The lowest δ level of charges 5 and −2 at R = 1.3, by local energies

In atomic units and in the 3D continuum, one electron has h = −∇²/2 − 5/r₁ + 2/r₂, with the two centres fixed 1.3 apart. Bound its lowest energy E with angular momentum 2 about the axis.

Final and intermediate bounds are rounded outwards (lower ones down, upper ones up), with their coefficients and those of P rounded in the safe direction. Gaps come from the printed bounds.

1. One centre. Dropping 2/r₂ leaves an atom, whose lowest level here has n = 3: E ≥ −5²/18 = −25/18 ≥ −1.38889.

2. Separation. Put ξ = (r₁ + r₂)/1.3, η = (r₂ − r₁)/1.3, x = (1 − η)/2 and ψ = ρ²e^(2iφ)·(ξ + c)^σ·e^(βη − pξ)P(x), with σ = 3.9/(2p) − 3. Then hψ/ψ + 2p²/1.3² = (GP/P − f)/(2r₁r₂), where y = 1/(ξ + c),
f = σ[2pc + σ + 5 − 2(p(c² − 1) + c(σ + 2))y + (σ − 1)(c² − 1)y²] and GP = x(1 − x)(4(p² − β²)P + 4βP′ − P″) + (1 − 2x)((6β − 9.1)P − 3P′).
By Barta's inequality, P > 0 and GP ≥ P·max f prove that h, at angular momentum 2, is at least −2p²/R², with R the distance between the centres. P comes from the power series, and a polynomial is nonnegative on [0, 1] if its coefficients' running sums are. Here ρ and φ are cylindrical coordinates.
At p = 0.75, σ = 3.9/1.5 − 3 = −0.4, and c = 0.5 gives f ≤ −2.14 + 0.19y − 0.42y² ≤ −2.118 for 0 < y ≤ 1/1.5.
With β = 1.2, P = 1 has GP + 2.118P = 0.218 + 0.29x + 3.51x², with running sums 0.218, 0.508, 4.018.
So E ≥ −2·0.75²/1.3² = −225/338 ≥ −0.66569.
At p = 0.724, σ = 3.9/1.448 − 3 ≈ −0.30663, and c = 0.5 gives f ≤ −1.6611 + 0.1863y − 0.3004y² ≤ −1.6322 for 0 < y ≤ 1/1.5.
With β = 1, P = 1 − 0.5x has GP + 1.6322P = 0.0322 + 0.030604x + 1.754944x² − 0.951648x³, with running sums 0.0322, 0.062804, 1.817748, 0.8661.
So E ≥ −2·0.724²/1.3² ≥ −0.62033.
At p = 0.7121, σ = 3.9/1.4242 − 3 ≈ −0.26162, and c = 0.47 gives f ≤ −1.41477 + 0.13722y − 0.25715y² ≤ −1.39646 for 0 < y ≤ 1/1.47.
With β = 0.8, P = 1 − 0.968x + 0.246x² has GP + 1.39646P = 0.00046 + 0.00537236x + 0.12322494048x² − 0.10422839304x³ + 0.13078697256x⁴, with running sums 0.00046, 0.00583236, 0.12905730048, 0.02482890744, 0.15561588.
So E ≥ −2·0.7121²/1.3² ≥ −0.60011.
At p = 0.7112, σ = 3.9/1.4224 − 3 ≈ −0.25816, and c = 0.47 gives f ≤ −1.39671 + 0.13661y − 0.25305y² ≤ −1.37827 for 0 < y ≤ 1/1.47.
With β = 0.9, P = 1 − 0.774x + 0.068x² + 0.033x³ has GP + 1.37827P = 0.00027 + 0.00584078x + 0.00608695776x² + 0.06085563192x³ − 0.0696127616x⁴ + 0.04015368192x⁵, with running sums 0.00027, 0.00611078, 0.01219773776, 0.07305336968, 0.00344060808, 0.04359429.
So E ≥ −2·0.7112²/1.3² ≥ −0.59859.

3. A trial state. Take ρ²e^(2iφ)·e^(−0.76ξ)Y with Y = 1 + 1.6η + η². The volume element is (ξ² − η²)dξ dη. So for charges Z₁ and Z₂ and a decay rate w in ξ, ⟨h⟩ = 2⟨w²(ξ² − 1) + (1 − η²)Y′²/Y² − R(Z₁ + Z₂)ξ − R(Z₁ − Z₂)η⟩/(R²⟨ξ² − η²⟩), with separate averages over ξ and η. The prefactor is harmonic, so it only changes the weights. The weight (ξ² − 1)²e^(−1.52ξ) on ξ > 1 gives ⟨ξ⟩ ≈ 3.67754 and ⟨ξ²⟩ ≈ 15.5166. Also
Y² = 1 + 3.2η + 4.56η² + 3.2η³ + η⁴ and (1 − η²)Y′² = 2.56 + 6.4η + 1.44η² − 6.4η³ − 4η⁴.
The weight (1 − η²)²Y² has mean 7136/7875 on |η| < 1, and gives ⟨η⟩ = 80/223, ⟨η²⟩ = 551/2453 and ⟨(1 − η²)Y′²/Y²⟩ = 338/223. So
⟨h⟩ ≈ 2(0.76²·14.5166 + 1.51570 − 3.9·3.67754 − 9.1·0.358744)/(1.3²(15.5166 − 0.224623)), and ⟨h⟩ ≤ −0.59639.

Result: −0.59859 ≤ E ≤ −0.59639. Relative to the trial state's total binding, 0.59639, the gaps are 133% (one centre), 11.6% (P of degree 0), 4.0% (P of degree 1), 0.62% (P of degree 2) and 0.37% (P of degree 3). Numerical separation gives −0.59780 (uncertified), 0.00079 above the lower bound and 0.00141 below the upper. At p = 0.7112, the best functions of ξ and η would have max f ≈ −1.380405 and min GP/P ≈ −1.370426 (uncertified), where the proof has −1.37827 for both.
With the centres' own energy −10/1.3, the total lies between −8.29090 and −8.28869, at least 6.89980 below the separated limit −25/18.

Second case. One electron has h = −∇²/2 − 5/r₁ + 2/r₂, with the two centres fixed 3.3 apart.

1. One centre. As in the last case.

2. Separation. Put ξ = (r₁ + r₂)/3.3, η = (r₂ − r₁)/3.3, x = (1 − η)/2 and ψ = ρ²e^(2iφ)·(ξ + c)^σ·e^(βη − pξ)P(x), with σ = 9.9/(2p) − 3. Then hψ/ψ + 2p²/3.3² = (GP/P − f)/(2r₁r₂), where y = 1/(ξ + c),
f = σ[2pc + σ + 5 − 2(p(c² − 1) + c(σ + 2))y + (σ − 1)(c² − 1)y²] and GP = x(1 − x)(4(p² − β²)P + 4βP′ − P″) + (1 − 2x)((6β − 23.1)P − 3P′).
At p = 2.26, σ = 9.9/4.52 − 3 ≈ −0.80973, and c = 0.82 gives f ≤ −6.394 + 0.382y − 0.480y² ≤ −6.317 for 0 < y ≤ 1/1.82.
With β = 2.8, P = 1 has GP + 6.317P = 0.017 + 1.6704x + 10.9296x², with running sums 0.017, 1.6874, 12.617.
So E ≥ −2·2.26²/3.3² ≥ −0.93804.
At p = 2.21, σ = 9.9/4.42 − 3 ≈ −0.76018, and c = 0.8 gives f ≤ −5.911 + 0.299y − 0.481y² ≤ −5.864 for 0 < y ≤ 1/1.8.
With β = 2.5, P = 1 − 0.75x has GP + 5.864P = 0.014 + 0.4134x + 4.9113x² − 4.0977x³, with running sums 0.014, 0.4274, 5.3387, 1.241.
So E ≥ −2·2.21²/3.3² ≥ −0.89699.
At p = 2.187, σ = 9.9/4.374 − 3 ≈ −0.73663, and c = 0.81 gives f ≤ −5.7503 + 0.3996y − 0.4399y² ≤ −5.6595 for 0 < y ≤ 1/1.81.
With β = 2.8, P = 1 − 0.214x − 0.397x² has GP + 5.6595P = 0.0015 + 0.004143x + 0.348821036x² + 6.128346692x³ − 4.854565228x⁴, with running sums 0.0015, 0.005643, 0.354464036, 6.482810728, 1.6282455.
So E ≥ −2·2.187²/3.3² ≥ −0.87842.
At p = 2.181, σ = 9.9/4.362 − 3 ≈ −0.73040, and c = 0.8 gives f ≤ −5.6673 + 0.3368y − 0.4549y² ≤ −5.6049 for 0 < y ≤ 1/1.8.
With β = 3, P = 1 + 0.168x − 0.458x² − 0.255x³ has GP + 5.6049P = 0.0009 − 0.0001328x + 0.008855192x² + 1.516720956x³ + 3.133489932x⁴ − 4.32810378x⁵, with running sums 0.0009, 0.0007672, 0.009622392, 1.526343348, 4.65983328, 0.3317295.
So E ≥ −2·2.181²/3.3² ≥ −0.87361.
At p = 2.179, σ = 9.9/4.358 − 3 ≈ −0.72832, and c = 0.8 gives f ≤ −5.6503 + 0.3393y − 0.4531y² ≤ −5.5867 for 0 < y ≤ 1/1.8.
With β = 2.5, P = 1 − 0.838x − 0.139x² + 0.098x³ + 0.057x⁴ has GP + 5.5867P = 0.0007 + 0.0023094x + 0.000151268x² + 0.006419236x³ + 1.412484768x⁴ − 1.110278724x⁵ + 0.342446652x⁶, with running sums 0.0007, 0.0030094, 0.003160668, 0.009579904, 1.422064672, 0.311785948, 0.6542326.
So E ≥ −2·2.179²/3.3² ≥ −0.87201.

3. A trial state. Take ρ²e^(2iφ)·e^(−2.43ξ)Y with Y = 1 + 3.7η + 8η² + 6.6η³. The weight (ξ² − 1)²e^(−4.86ξ) on ξ > 1 gives ⟨ξ⟩ ≈ 1.72007 and ⟨ξ²⟩ ≈ 3.12354. Also
Y² = 1 + 7.4η + 29.69η² + 72.4η³ + 112.84η⁴ + 105.6η⁵ + 43.56η⁶ and (1 − η²)Y′² = 13.69 + 118.4η + 388.83η² + 515.2η³ − 10.48η⁴ − 633.6η⁵ − 392.04η⁶.
The weight (1 − η²)²Y² has mean 48542/7875 on |η| < 1, and gives ⟨η⟩ = 14260/24271, ⟨η²⟩ ≈ 0.389940 and ⟨(1 − η²)Y′²/Y²⟩ ≈ 5.21322. So
⟨h⟩ ≈ 2(2.43²·2.12354 + 5.21322 − 9.9·1.72007 − 23.1·0.587532)/(3.3²(3.12354 − 0.389940)), and ⟨h⟩ ≤ −0.86319.

Result: −0.87201 ≤ E ≤ −0.86319. Relative to the trial state's total binding, 0.86319, the gaps are 60.9% (one centre), 8.7% (P of degree 0), 3.9% (P of degree 1), 1.8% (P of degree 2), 1.2% (P of degree 3) and 1.0% (P of degree 4). Numerical separation gives −0.87109 (uncertified). At p = 2.179, the best functions of ξ and η would have max f ≈ −5.58897 and min GP/P ≈ −5.57570 (uncertified), where the proof has −5.5867 for both.
With the centres' own energy −10/3.3, the total lies between −3.90232 and −3.89349, at least 2.50460 below the separated limit −25/18.